Choosing operators to bound an observable: the π electrons of the cyclopentadienide ion with its C5–H10 bond stretched to 1.95 Å

The cyclopentadienide ion (C₅H₅⁻, SMILES c1cc[cH-]c1, with its heavy atoms numbered from the left), with its C5–H10 bond stretched from 1.09 to 1.95 Å. Bond lengths in Å: C1–C2, C3–C4, C4–C5, C1–C5 1.39. We keep 6 electrons in 5 localized RHF/6-31G orbitals, and freeze the other 30. Filled in the mean field: 1 = π(C1–C5–C4), 2 = π(C1–C2), 3 = π(C3–C4). Empty: 4 = π*(C2–C1–C5), 5 = π*(C3–C4–C5).

Let a_p and b_p remove an up and a down electron from orbital p, and E_pq = a_p†a_q + b_p†b_q. Then H = Σ h_pq E_pq + ½ Σ (pq|rs) (E_pq E_rs − δ_qr E_ps) is defined by these rounded integrals, with h_pq = h_qp and (pq|rs) = (qp|rs) = (rs|pq). Any others are set to zero. That can drop small repulsion integrals, apart from their mean field, which we add to h. With that and the rounding, this H is only a model of the active space. Energies are in millihartree.
h11 = −1649, h22 = −1617, h33 = −1617, h44 = −1297, h55 = −1297, h12 = −73, h13 = −73, h14 = −2, h15 = −2, h23 = −63, h24 = 2, h35 = 2, h45 = −6
(11|11) = 423, (11|22) = 279, (11|33) = 279, (11|44) = 338, (11|55) = 338, (22|22) = 409, (22|33) = 283, (22|44) = 389, (22|55) = 285, (33|33) = 409, (33|44) = 285, (33|55) = 389, (44|44) = 416, (44|55) = 304, (55|55) = 416
(12|12) = 29, (13|13) = 29, (14|14) = 62, (15|15) = 62, (23|23) = 32, (24|24) = 89, (25|25) = 38, (34|34) = 38, (35|35) = 89, (45|45) = 55
(11|12) = 12, (11|13) = 12, (11|14) = 53, (11|15) = 53, (11|23) = −29, (11|24) = −39, (11|25) = 9, (11|34) = 9, (11|35) = −39, (11|45) = 65, (22|12) = 20, (22|13) = −24, (22|14) = −50, (22|23) = 18, (22|24) = 27, (22|25) = −50, (22|34) = 41, (22|35) = 11, (22|45) = −31, (33|12) = −24, (33|13) = 20, (33|15) = −50, (33|23) = 18, (33|24) = 11, (33|25) = 41, (33|34) = −50, (33|35) = 27, (33|45) = −31, (44|12) = 30, (44|13) = −26, (44|14) = −28, (44|15) = 28, (44|23) = 2, (44|24) = −10, (44|25) = −41, (44|34) = 41, (44|35) = 10, (55|12) = −26, (55|13) = 30, (55|14) = 28, (55|15) = −28, (55|23) = 2, (55|24) = 10, (55|25) = 41, (55|34) = −41, (55|35) = −10
(12|13) = −18, (12|14) = −19, (12|15) = 14, (12|23) = −12, (12|24) = −36, (12|25) = −14, (12|34) = 20, (12|35) = 7, (12|45) = 11, (13|14) = 14, (13|15) = −19, (13|23) = −12, (13|24) = 7, (13|25) = 20, (13|34) = −14, (13|35) = −36, (13|45) = 11, (14|15) = 32, (14|24) = 7, (14|25) = 18, (14|34) = −21, (14|35) = −8, (14|45) = 28, (15|24) = −8, (15|25) = −21, (15|34) = 18, (15|35) = 7, (15|45) = 28, (23|24) = 36, (23|25) = −8, (23|34) = −8, (23|35) = 36, (23|45) = −32, (24|25) = −15, (24|34) = −7, (24|45) = −41, (25|34) = −30, (25|35) = −7, (25|45) = 9, (34|35) = −15, (34|45) = 9, (35|45) = −41

E₀ is the lowest energy of this finite-basis H for 6 electrons with total spin 0. ⟨H⟩ is linear in the moments γ_pq = ⟨E_pq⟩ and Γ(pq|rs) = ⟨E_pq E_rs⟩ − δ_qr γ_ps, the spin-free one- and two-electron reduced density matrices (RDMs). As H is real, we can take the state to be real, with γ_pq = γ_qp and Γ(pq|rs) = Γ(rs|pq) = Γ(qp|sr). Minimizing ⟨H⟩ over all values of the moments that meet a chosen set of necessary conditions is a semidefinite program, and gives a lower bound (the variational 2-RDM method, or bootstrap).

Our operators are the excitations E_pq, the triplet excitations M_pq = √6 b_p†a_q, the singlet pairs S_pq = b_q a_p + b_p a_q, the triplet pairs T_pq = √6 a_q a_p, the hole pairs S† and T†, and c_p = √2 a_p and c†. The square roots only clear fractions. Averaging a state over all directions of its spin leaves γ and Γ unchanged, so we always do so, for trial states too. Then γ and Γ determine the averages of our operators' products. Normal ordering gives
⟨E_pq†E_rs⟩ = δ_pr γ_qs + Γ(qp|rs)
⟨M_pq†M_rs⟩ = 3δ_pr γ_qs − Γ(qp|rs) − 2Γ(qs|rp)
⟨S_pq†S_rs⟩ = Γ(pr|qs) + Γ(ps|qr)

The N-representability conditions that we impose are:
- Sum rules, two for the number of electrons and one for the total spin: Σ γ_pp = 6, Σ_r Γ(pq|rr) = 5γ_pq and Σ_r Γ(pr|rq) = −γ_pq.
- Box bounds: 0 ≤ γ_pp ≤ 2, 0 ≤ Γ(pp|qq) ≤ 4, and any other γ is within ±1 and Γ within ±2.
- ⟨A†A⟩ ≥ 0 for each single operator A above.
- The square O†O has ⟨O†O⟩ ≥ 0 for every real combination O of the operators in a chosen basis, so that their moment matrix ⟨A†B⟩ is positive semidefinite. It has a block for each type of operator, and the constant 1 counts as type E. Complete blocks give the P (S, T), Q (S†, T†) and G (E, M) conditions.

This H is small enough to diagonalize, so we do that first. To make a trial state, we take the main kets of the exact lowest state, and optimize and round their amplitudes. This trial state, which we don't normalize, gives an upper bound. In its kets, pq creates the singlet pair a_p†b_q† + a_q†b_p†, and pp creates a_p†b_p†.
ψ = 200|11 22 33⟩ − 21|11 22 55⟩ − 21|11 33 44⟩ − 13|22 33 44⟩ − 13|22 33 55⟩ − 9|22 33 45⟩ + 7|11 25 34⟩ − 6|11 22 44⟩ − 6|11 33 55⟩ − 6|12 33 55⟩ − 6|13 22 44⟩ + 4|11 22 45⟩ + 4|11 33 45⟩ − 4|14 25 33⟩ − 4|15 22 34⟩ + 3|11 44 55⟩ − 2|11 23 44⟩ − 2|11 23 55⟩ + 2|22 44 55⟩ + 2|33 44 55⟩ + |14 22 35⟩ + |15 24 33⟩
Its energy is U ≈ −5386.652, and its correlation energy, counted from its first ket, is 46. The orbitals hold 1.97, 1.97, 1.97, 0.05 and 0.05 electrons, each rounded separately. By the gap we mean U minus the lower bound, and by a gain or loss a rise or fall of the lower bound. We also solve with complete blocks beforehand, and use that bound and E₀ to judge our progress and decide when to stop.

We want to bound X = γ22 in the lowest state with this number and spin. It is the number of electrons in orbital 2, and is 1.966 in ψ. That lowest state has ⟨H⟩ ≤ U, so we add that to the conditions, and find the least and the greatest X that they allow. We start from the 77 operators that come nearest to annihilating ψ, add 4 by a greedy search for the energy's bound, and drop 23 that add little to it. That gives this basis:
Complete blocks: S†, T†
Block E: E12, E13, E21, E23, E31, E32
Block M: all but M11, M41, M42, M43, M51, M52 and M53
Block S: all but S11, S12, S13, S22, S23 and S33

We first find the interval that complete blocks allow, so that we can stop if ours gets nearly as narrow. At each step we look for single operators or groups of up to three that would rule out the solution at either end, and shortlist them by cheap estimates that use ψ. We try each candidate by solving for both ends again, and keep the one that narrows the interval most per operator. Those that we show or work through are picked afterwards: the winner, the best for each end and for the energy, and a sample that favours the better ones. We give each with the lowest eigenvalue that its block would have at each end's solution, and with what it would gain for the energy's own lower bound. The ends are rounded outwards, and their rises and falls follow from the rounded ends. Choices are made before rounding, and ties or very near ties are broken arbitrarily. Gains, losses and computed bounds follow from the rounded gaps, so a very small gain or loss shows as zero. Moments, matrix entries, weights and other diagnostics are each rounded from unrounded values, so they can disagree in the last digits, or show as zero when small. Numbers are computed in floating point unless they are called proved. Proved bounds are also rounded outwards, and the proof rounds U up. By the minimizer we mean the optimal moments, taken near their analytic centre if they aren't unique.

Step 1. Now 1.586 ≤ X ≤ 2.000, and the gap is 45.9. We try 23 candidates, and show 9.
The solution with the least X has Γ(24|24) = −0.55 (−0.20 in ψ; coefficient 89 in ⟨H⟩, counting every term with this moment), Γ(45|45) = −0.10 (0.02 in ψ; coefficient 55 in ⟨H⟩), Γ(22|22) = 1.48 (1.96 in ψ), Γ(25|25) = −0.20, Γ(44|44) = 0.26 and Γ(55|55) = 0.19. For O = S44 + 0.8 S55 + 0.5 S22,
⟨O†O⟩ = 2Γ(44|44) + 1.28Γ(55|55) + 0.5Γ(22|22) + 3.2Γ(45|45) + 2Γ(24|24) + 1.6Γ(25|25) = 0.52 + 0.24 + 0.74 − 0.32 − 1.10 − 0.32 = −0.24, against 0.66 in ψ.
add | eigenvalue at the least X | at the greatest | rise of the least X | fall of the greatest | gain for the energy
E14, E34, E52 | −0.15 | 0 | 0.014 | 0.000 | 0.2
E34, E52 | −0.087 | 0 | 0.007 | 0.000 | 0.1
M41, M43, M53 | −0.025 | −0.31 | 0.002 | 0.000 | 0.1
M42 | −0.13 | 0 | 0.004 | 0.000 | 0.0
M51 | −0.0051 | −0.026 | 0.000 | 0.000 | 0.0
S11 | −0.025 | −0.10 | 0.005 | 0.000 | 0.4
S11, S33 | −0.064 | −0.19 | 0.012 | 0.000 | 1.0
S12 | −0.014 | 0.0021 | 0.002 | 0.000 | 0.1
S22 | −0.19 | 0.0021 | 0.010 | 0.000 | 0.3
We keep S22, which takes a singlet pair from π(C1–C2).

Step 2. Now 1.596 ≤ X ≤ 2.000, and the gap is 45.6. We try 23 candidates, and show 10.
The solution with the greatest X has Γ(35|35) = −0.37 (−0.20 in ψ; coefficient 89 in ⟨H⟩) and Γ(44|55) = 0.15 (0.02 in ψ). For A = M35, B = M54 and C = M53,
⟨A†A⟩ = 3γ55 − 2Γ(33|55) − Γ(35|53) = 0.294
⟨A†B⟩ = −3Γ(35|45) = −0.107, ⟨B†B⟩ = 3γ44 − 2Γ(44|55) − Γ(45|54) = 0.16
⟨A†C⟩ = −3Γ(35|35) = 1.12, ⟨B†C⟩ = 3γ34 − 2Γ(34|55) − Γ(35|54) = 0.23, ⟨C†C⟩ = 3γ33 − 2Γ(33|55) − Γ(35|53) = 5.54
So O = A + 0.8B − 0.2C has ⟨O†O⟩ = −0.075, against 0.14 in ψ.
add | at the least | at the greatest | rise | fall | energy
E45 | −0.0076 | −0.010 | 0.000 | 0.000 | 0.4
M41, M53 | −0.014 | −0.23 | 0.000 | 0.000 | 0.1
M42 | −0.057 | 0 | 0.002 | 0.000 | 0.1
M53 | −0.0064 | −0.11 | 0.000 | 0.000 | 0.0
S11 | −0.068 | −0.10 | 0.009 | 0.000 | 0.7
S11, S12, S33 | −0.20 | −0.19 | 0.041 | 0.000 | 5.1
S11, S13, S33 | −0.21 | −0.20 | 0.039 | 0.000 | 5.1
S11, S33 | −0.16 | −0.19 | 0.027 | 0.000 | 3.8
S12 | −0.062 | 0.0021 | 0.007 | 0.000 | 0.1
S12, S33 | −0.15 | −0.11 | 0.024 | 0.000 | 1.8
We keep S11, S12 and S33.

Step 3. Now 1.637 ≤ X ≤ 2.000, and the gap is 40.5. We try 22 candidates, and show 6.
The solution with the least X has γ22 = 1.64 (1.97 in ψ) and Γ(23|54) = 0.11 (0.01 in ψ; coefficient −64 in ⟨H⟩). For A = E32, B = E54, C = E12 and D = E31,
⟨A†A⟩ = γ22 + Γ(23|32) = 0.092
⟨A†B⟩ = Γ(23|54) = 0.115, ⟨B†B⟩ = γ44 + Γ(45|54) = 0.194
⟨A†C⟩ = Γ(12|23) = 0.015, ⟨B†C⟩ = Γ(12|45) = −0.051, ⟨C†C⟩ = γ22 + Γ(12|21) = 0.075
⟨A†D⟩ = γ12 + Γ(13|32) = 0.063, ⟨B†D⟩ = Γ(13|54) = 0.017, ⟨C†D⟩ = Γ(12|13) = −0.021, ⟨D†D⟩ = γ11 + Γ(13|31) = 0.17
So O = A − 0.7B − 0.6C − 0.3D has ⟨O†O⟩ = −0.031, against 0.045 in ψ.
add | at the least | at the greatest | rise | fall | energy
E15 | −0.0027 | 0 | 0.001 | 0.000 | 0.0
E54 | −0.033 | 0 | 0.004 | 0.000 | 0.2
M41, M43, M53 | −0.034 | −0.36 | 0.002 | 0.000 | 0.2
M42 | −0.086 | 0 | 0.004 | 0.000 | 0.1
S13 | −0.071 | −0.042 | 0.012 | 0.000 | 1.2
S23 | −0.081 | 0.0009 | 0.015 | 0.000 | 1.1
We keep S23, which takes a singlet pair from π(C1–C2) and π(C3–C4).

Step 4. Now 1.652 ≤ X ≤ 2.000, and the gap is 39.4. We try 22 candidates, and show 9.
The solution with the greatest X has Γ(14|35) = 0.47 (0.06 in ψ; coefficient −16 in ⟨H⟩), γ33 = 1.91, γ44 = 0.09, γ55 = 0.09, Γ(14|41) = 0.00, Γ(14|53) = 0.012, Γ(35|35) = −0.30 and Γ(35|53) = −0.01. For O = E14 − 0.7 E35 − 0.3 E53,
⟨O†O⟩ = [γ44 + Γ(14|41)] + 0.49[γ55 + Γ(35|53)] + 0.09[γ33 + Γ(35|53)] − 1.4Γ(14|53) − 0.6Γ(14|35) + 0.42Γ(35|35) = 0.090 + 0.039 + 0.171 − 0.017 − 0.282 − 0.126 = −0.125, against 0.10 in ψ.
add | at the least | at the greatest | rise | fall | energy
E14, E35, E53 | −0.0039 | −0.079 | 0.000 | 0.000 | 0.1
E34 | −0.0011 | 0 | 0.000 | 0.000 | 0.0
E34, E41, E52 | −0.11 | 0 | 0.010 | 0.000 | 0.6
E34, E52 | −0.092 | 0 | 0.007 | 0.000 | 0.4
M41, M43, M53 | −0.043 | −0.36 | 0.001 | 0.000 | 0.2
M41, M53 | −0.017 | −0.27 | 0.000 | 0.000 | 0.1
M43 | −0.011 | 0 | 0.000 | 0.000 | 0.0
M51 | −0.0069 | 0 | 0.000 | 0.000 | 0.0
S13 | −0.074 | −0.042 | 0.014 | 0.000 | 1.3
We keep S13, which takes a singlet pair from π(C1–C5–C4) and π(C3–C4).

Step 5. Now 1.666 ≤ X ≤ 2.000, and the gap is 38.1. We try 22 candidates, and show 7.
The solution with the least X has Γ(24|35) = −0.50 (−0.07 in ψ; coefficient 0 in ⟨H⟩), Γ(24|53) = −0.09 (0.01 in ψ; coefficient 0 in ⟨H⟩), Γ(24|24) = −0.44 (−0.20 in ψ; coefficient 89 in ⟨H⟩), γ22 = 1.67, γ44 = 0.33, γ55 = 0.26, Γ(24|42) = 0.02 and Γ(35|53) = −0.10. For O = E35 + 0.6 E24 + 0.4 E42,
⟨O†O⟩ = [γ55 + Γ(35|53)] + 0.36[γ44 + Γ(24|42)] + 0.16[γ22 + Γ(24|42)] + 1.2Γ(24|53) + 0.8Γ(24|35) + 0.48Γ(24|24) = 0.160 + 0.126 + 0.270 − 0.108 − 0.400 − 0.211 = −0.163, against 0.21 in ψ.
add | at the least | at the greatest | rise | fall | energy
E14, E34, E52 | −0.15 | 0 | 0.015 | 0.000 | 0.8
E24, E35, E42 | −0.13 | 0 | 0.013 | 0.000 | 0.2
E35 | −0.0021 | 0 | 0.000 | 0.000 | 0.0
E45 | −0.0053 | −0.00020 | 0.000 | 0.000 | 0.1
M41, M43, M53 | −0.057 | −0.33 | 0.002 | 0.000 | 0.1
M42 | −0.054 | 0 | 0.003 | 0.000 | 0.0
M43 | −0.0029 | −0.0012 | 0.000 | 0.000 | 0.0
We keep E14, E34 and E52.

Step 6. Now 1.681 ≤ X ≤ 2.000, and the gap is 37.3. We try 24 candidates, and show 5.
The solution with the least X has Γ(24|35) = −0.56 (−0.07 in ψ; coefficient 0 in ⟨H⟩), Γ(24|53) = −0.072 (0.01 in ψ; coefficient 0 in ⟨H⟩), γ33 = 1.86, γ44 = 0.32, γ55 = 0.25, Γ(24|42) = −0.02, Γ(35|35) = −0.30 and Γ(35|53) = −0.095. For O = E24 + E35 + 0.5 E53,
⟨O†O⟩ = [γ44 + Γ(24|42)] + [γ55 + Γ(35|53)] + 0.25[γ33 + Γ(35|53)] + 2Γ(24|53) + Γ(24|35) + Γ(35|35) = 0.300 + 0.155 + 0.441 − 0.144 − 0.560 − 0.300 = −0.108, against 0.30 in ψ.
add | at the least | at the greatest | rise | fall | energy
E24, E35, E42 | −0.20 | 0 | 0.022 | 0.000 | 0.8
E24, E35, E53 | −0.17 | −0.088 | 0.025 | 0.000 | 3.8
E51 | −0.045 | −0.10 | 0.005 | 0.000 | 1.7
E54 | −0.019 | −0.0043 | 0.001 | 0.000 | 0.1
M41, M53 | −0.055 | −0.25 | 0.004 | 0.000 | 0.2
We keep E24, E35 and E53.

Step 7. Now 1.706 ≤ X ≤ 2.000, and the gap is 33.5. We try 27 candidates, and show 8.
The solution with the least X has Γ(15|24) = 0.47 (0.06 in ψ; coefficient −16 in ⟨H⟩) and Γ(15|34) = −0.37 (−0.09 in ψ; coefficient 36 in ⟨H⟩). For A = E15, B = E42 and C = E43,
⟨A†A⟩ = γ55 + Γ(15|51) = 0.139
⟨A†B⟩ = Γ(15|24) = 0.47, ⟨B†B⟩ = γ22 + Γ(24|42) = 1.70
⟨A†C⟩ = Γ(15|34) = −0.37, ⟨B†C⟩ = γ23 + Γ(24|43) = 0.02, ⟨C†C⟩ = γ33 + Γ(34|43) = 1.71
So O = A − 0.3B + 0.2C has ⟨O†O⟩ = −0.072, against 0.20 in ψ.
add | at the least | at the greatest | rise | fall | energy
E11 | −0.0021 | −0.0023 | 0.000 | 0.000 | 0.0
E15, E42, E43 | −0.29 | −0.091 | 0.079 | 0.001 | 11.0
E22 | −0.0021 | −0.0014 | 0.000 | 0.000 | 0.0
E42, E51 | −0.25 | −0.084 | 0.054 | 0.001 | 8.3
E51 | −0.13 | −0.084 | 0.025 | 0.001 | 5.6
M41, M51, M53 | −0.11 | −0.25 | 0.007 | 0.001 | 1.4
M51 | −0.0037 | −0.0029 | 0.000 | 0.000 | 0.0
M53 | −0.029 | −0.066 | 0.003 | 0.000 | 0.2
We keep E42 and E51.

Step 8. Now 1.760 ≤ X ≤ 1.999, and the gap is 25.23. We try 23 candidates, and show 10.
The solution with the least X has Γ(15|24) = 0.33 (0.06 in ψ; coefficient −16 in ⟨H⟩). For A = E15, B = E24, C = E42 and D = E51,
⟨A†A⟩ = γ55 + Γ(15|51) = 0.102
⟨A†B⟩ = Γ(15|42) = 0.025, ⟨B†B⟩ = γ44 + Γ(24|42) = 0.25
⟨A†C⟩ = Γ(15|24) = 0.326, ⟨B†C⟩ = Γ(24|24) = −0.31, ⟨C†C⟩ = γ22 + Γ(24|42) = 1.73
⟨A†D⟩ = Γ(15|15) = −0.18, ⟨B†D⟩ = Γ(15|24) = 0.33, ⟨C†D⟩ = Γ(15|42) = 0.03, ⟨D†D⟩ = γ11 + Γ(15|51) = 1.80
So O = A − 0.6B − 0.3C + 0.2D has ⟨O†O⟩ = −0.072, against 0.12 in ψ.
add | at the least | at the greatest | rise | fall | energy
E11 | −0.0025 | −0.00093 | 0.000 | 0.000 | 0.12
E15 | −0.12 | −0.013 | 0.026 | 0.001 | 3.76
E15, E25, E43 | −0.22 | −0.039 | 0.062 | 0.002 | 10.35
E41 | −0.048 | −0.045 | 0.014 | 0.001 | 2.87
E43 | −0.030 | −0.0011 | 0.008 | 0.000 | 0.86
E54 | −0.082 | −0.0068 | 0.017 | 0.000 | 0.70
M41 | −0.027 | −0.0035 | 0.000 | 0.000 | 0.12
M42 | −0.038 | −0.0012 | 0.002 | 0.000 | 0.18
M52 | −0.010 | −0.000029 | 0.000 | 0.000 | 0.01
M53 | −0.018 | −0.017 | 0.000 | 0.000 | 0.05
We keep E15, which moves an electron from π*(C3–C4–C5) to π(C1–C5–C4).

Step 9. Now 1.786 ≤ X ≤ 1.998, and the gap is 21.47. We try 23 candidates, and show 9.
add | at the least | at the greatest | rise | fall | energy
E25, E43 | −0.11 | −0.028 | 0.036 | 0.001 | 6.59
E25, E43, E44 | −0.13 | −0.032 | 0.039 | 0.001 | 6.87
E33 | −0.0041 | −0.00083 | 0.001 | 0.000 | 0.23
E41 | −0.057 | −0.041 | 0.018 | 0.000 | 2.91
E43 | −0.055 | −0.024 | 0.019 | 0.000 | 2.97
E45 | −0.054 | −0.0093 | 0.013 | 0.000 | 1.57
E54 | −0.074 | −0.0076 | 0.020 | 0.000 | 0.96
E55 | −0.022 | −0.00078 | 0.007 | 0.000 | 0.06
M53 | −0.0059 | −0.013 | 0.000 | 0.000 | 0.08
We keep E43, which moves an electron from π(C3–C4) to π*(C2–C1–C5).

Step 10. Now 1.805 ≤ X ≤ 1.998, and the gap is 18.50. We try 20 candidates, and show 8.
add | at the least | at the greatest | rise | fall | energy
E25 | −0.064 | −0.011 | 0.017 | 0.001 | 3.62
E25, E41 | −0.13 | −0.036 | 0.042 | 0.003 | 7.21
E44 | −0.013 | −0.0083 | 0.004 | 0.001 | 0.57
E54 | −0.058 | −0.0065 | 0.016 | 0.000 | 1.04
M41, M43, M53 | −0.055 | −0.088 | 0.003 | 0.001 | 0.84
M41, M51, M53 | −0.053 | −0.10 | 0.003 | 0.001 | 1.08
M42 | −0.025 | −0.0022 | 0.002 | 0.000 | 0.17
M51, M53 | −0.0058 | −0.032 | 0.001 | 0.001 | 0.25
We keep E25 and E41.

We have added 18 operators. We stop here to keep the program small. A greedy search for the energy's bound, in which we allow larger groups, would have added the constant, E11, E14, E15, E24, E25, E34, E35, E41, E42, E43, E44, E45, E51, E52, E53, E54 and E55 instead.
basis | least X | greatest X | energy's gap
chosen for X | 1.847 | 1.995 | 11.29
chosen for the energy | 1.865 | 1.995 | 9.05
complete | 1.912 | 1.987 | 3.85

For a proof, we bound H + fX from below with our basis, where 1/|f| is about the multiplier of the energy condition at each end. The certificates, rounded to rational numbers and verified in exact arithmetic, prove that in every state with this number and spin:
⟨H⟩ + 170X ≥ −5072.56, so ⟨H⟩ ≤ −5386.65 gives X ≥ 1.847.
⟨H⟩ − 960X ≥ −7301.21, so ⟨H⟩ ≤ −5386.65 gives X ≤ 1.995.
So we have proved 1.847 ≤ X ≤ 1.995 in the lowest state of this H with this number and spin. The exact state from our earlier diagonalization has X ≈ 1.964.